Anticommuting sets for an Ising–XXZ model on the complete bipartite graph of 2 + 4 sites

Each site has a spin ½ with Pauli matrices X, Y, Z, and a string is a product of these. Enclose the lowest eigenvalue E₀ of
  (a) H = Z₁Z₃ − Z₁Z₄ + Z₁Z₅ + Z₁Z₆ + Z₂Z₃ − Z₂Z₄ + Z₂Z₅ + Z₂Z₆ + 2X₁X₃ + 2Y₁Y₃ + X₂X₅ + Y₂Y₅
  (b) H = Z₁Z₃ + Z₁Z₄ + Z₁Z₅ + Z₁Z₆ + Z₂Z₃ + Z₂Z₄ + Z₂Z₅ + Z₂Z₆ + 2X₁X₄ + 2Y₁Y₄ + 2X₂X₆ + 2Y₂Y₆

Bounds are rounded outwards (lower ones down, upper ones up). Percentages come from the rounded numbers as printed.

(a) Giving each term its own lowest eigenvalue, E₀ ≥ −14. These terms anticommute:
  Z₁Z₄ with X₁X₃, Y₁Y₃
  Z₁Z₅ with X₁X₃, Y₁Y₃, X₂X₅, Y₂Y₅
  Z₁Z₆ with X₁X₃, Y₁Y₃
  Z₂Z₃ with X₁X₃, Y₁Y₃, X₂X₅, Y₂Y₅
  Z₂Z₄ with X₂X₅, Y₂Y₅
  Z₂Z₆ with X₂X₅, Y₂Y₅
A sum Σ aP of mutually anticommuting strings squares to Σ a², so it is at least −√(Σ a²). Splitting the terms into such groups,
  2X₁X₃ + Z₂Z₃ ≥ −√(4 + 1) = −√5
  2Y₁Y₃ − Z₁Z₄ ≥ −√(4 + 1) = −√5
  X₂X₅ + Z₁Z₅ ≥ −√(1 + 1) = −√2
  Y₂Y₅ + Z₂Z₆ ≥ −√(1 + 1) = −√2
  Z₁Z₃ − Z₂Z₄ + Z₂Z₅ + Z₁Z₆ ≥ −4 (term by term)
and E₀ ≥ −4 − 2√2 − 2√5 ≥ −11.3006.

Putting a = ⟨P⟩ gives Σ⟨P⟩² ≤ 1 on any such set. These inequalities can be added with weights, even where the sets overlap. The weighted sets
  2 × {Z₁Z₃}
  3 × {Z₂Z₃, Y₁Y₃}
  3 × {Z₁Z₄, Y₁Y₃}
  3 × {Z₂Z₄, X₂X₅}
  3 × {Z₁Z₅, X₁X₃}
  2 × {Z₂Z₅}
  3 × {Z₁Z₆, X₁X₃}
  3 × {Z₂Z₆, Y₂Y₅}
add up to 2⟨Z₁Z₃⟩² + 3⟨Z₁Z₄⟩² + 3⟨Z₁Z₅⟩² + 3⟨Z₁Z₆⟩² + 3⟨Z₂Z₃⟩² + 3⟨Z₂Z₄⟩² + 2⟨Z₂Z₅⟩² + 3⟨Z₂Z₆⟩² + 6⟨X₁X₃⟩² + 6⟨Y₁Y₃⟩² + 3⟨X₂X₅⟩² + 3⟨Y₂Y₅⟩² ≤ 22. By Cauchy–Schwarz, with each squared coupling divided by its coefficient in that sum,
  ⟨H⟩² ≤ 22·(1/2 + 1/3 + 1/3 + 1/3 + 1/3 + 1/3 + 1/2 + 1/3 + 4/6 + 4/6 + 1/3 + 1/3) = 110,
so E₀ ≥ −√110 ≥ −10.4881.

For an upper bound, take these blocks side by side (unnormalized, with Z = 1 on ↑):
  2|↑↓↑⟩ − 5|↓↑↑⟩ on sites 1, 3 and 6, with ⟨Z₁⟩ = ⟨Z₁Z₆⟩ = −21/29, ⟨Z₃⟩ = 21/29, ⟨Z₆⟩ = 1, ⟨X₁X₃⟩ = ⟨Y₁Y₃⟩ = −20/29, ⟨Z₁Z₃⟩ = −1
  |↑↓↓⟩ − 4|↓↓↑⟩ on sites 2, 4 and 5, with ⟨Z₂⟩ = −15/17, ⟨Z₄⟩ = ⟨Z₂Z₅⟩ = −1, ⟨Z₅⟩ = ⟨Z₂Z₄⟩ = 15/17, ⟨X₂X₅⟩ = ⟨Y₂Y₅⟩ = −8/17
A term's mean is the product of its parts' means in the blocks. This gives ⟨H⟩ = −1 − (−21/29)·(−1) + (−21/29)·(15/17) − 21/29 + (−15/17)·(21/29) − 15/17 − 1 − 15/17 + 2·(−20/29) + 2·(−20/29) − 8/17 − 8/17 = −5024/493 ≤ −10.1906.

Hence −10.4881 ≤ E₀ ≤ −10.1906, a gap of 2.9% of the trial energy's depth below the spectrum's mean (at 0). Numerically (uncertified) E₀ ≈ −10.2460, so the lower bound has 81% of the slack.

(b) Term by term, E₀ ≥ −16. These terms anticommute:
  Z₁Z₃ with X₁X₄, Y₁Y₄
  Z₁Z₅ with X₁X₄, Y₁Y₄
  Z₁Z₆ with X₁X₄, Y₁Y₄, X₂X₆, Y₂Y₆
  Z₂Z₃ with X₂X₆, Y₂Y₆
  Z₂Z₄ with X₁X₄, Y₁Y₄, X₂X₆, Y₂Y₆
  Z₂Z₅ with X₂X₆, Y₂Y₆
Grouping the terms,
  2X₁X₄ + Z₂Z₄ ≥ −√(4 + 1) = −√5
  2Y₁Y₄ + Z₁Z₅ ≥ −√(4 + 1) = −√5
  Z₂Z₅ + 2X₂X₆ ≥ −√(1 + 4) = −√5
  Z₁Z₆ + 2Y₂Y₆ ≥ −√(1 + 4) = −√5
  Z₁Z₃ + Z₂Z₃ + Z₁Z₄ + Z₂Z₆ ≥ −4 (term by term)
and E₀ ≥ −4 − 4√5 ≥ −12.9443.

The weighted sets
  2 × {Z₁Z₃, X₁X₄}
  1 × {Z₁Z₄}
  1 × {Z₂Z₄, X₁X₄}
  1 × {Z₂Z₄, Y₁Y₄}
  2 × {Z₁Z₅, Y₁Y₄}
  1 × {Z₂Z₃, X₂X₆}
  2 × {Z₂Z₅, X₂X₆}
  1 × {Z₂Z₆}
  1 × {Z₂Z₃, Y₂Y₆}
  2 × {Z₁Z₆, Y₂Y₆}
add up to 2⟨Z₁Z₃⟩² + ⟨Z₁Z₄⟩² + 2⟨Z₁Z₅⟩² + 2⟨Z₁Z₆⟩² + 2⟨Z₂Z₃⟩² + 2⟨Z₂Z₄⟩² + 2⟨Z₂Z₅⟩² + ⟨Z₂Z₆⟩² + 3⟨X₁X₄⟩² + 3⟨Y₁Y₄⟩² + 3⟨X₂X₆⟩² + 3⟨Y₂Y₆⟩² ≤ 14. By Cauchy–Schwarz,
  ⟨H⟩² ≤ 14·(1/2 + 1 + 1/2 + 1/2 + 1/2 + 1/2 + 1/2 + 1 + 4/3 + 4/3 + 4/3 + 4/3) = 434/3,
so E₀ ≥ −12.0278.

For an upper bound, take these blocks side by side:
  |↑↓↑⟩ − 2|↓↑↑⟩ on sites 1, 4 and 5, with ⟨Z₁⟩ = ⟨Z₁Z₅⟩ = −3/5, ⟨Z₄⟩ = 3/5, ⟨Z₅⟩ = 1, ⟨X₁X₄⟩ = ⟨Y₁Y₄⟩ = −4/5, ⟨Z₁Z₄⟩ = −1
  |↑↑↓⟩ − 2|↓↑↑⟩ on sites 2, 3 and 6, with ⟨Z₂⟩ = ⟨Z₂Z₃⟩ = −3/5, ⟨Z₃⟩ = 1, ⟨Z₆⟩ = 3/5, ⟨X₂X₆⟩ = ⟨Y₂Y₆⟩ = −4/5, ⟨Z₂Z₆⟩ = −1
This gives ⟨H⟩ = −3/5 − 1 − 3/5 + (−3/5)·(3/5) − 3/5 + (−3/5)·(3/5) − 3/5 − 1 + 2·(−4/5) + 2·(−4/5) + 2·(−4/5) + 2·(−4/5) = −11.52.

Hence −12.0278 ≤ E₀ ≤ −11.52, a gap of 4.4% of the trial energy's depth below the spectrum's mean (at 0). Numerically E₀ ≈ −11.6128, so the lower bound has 82% of the slack.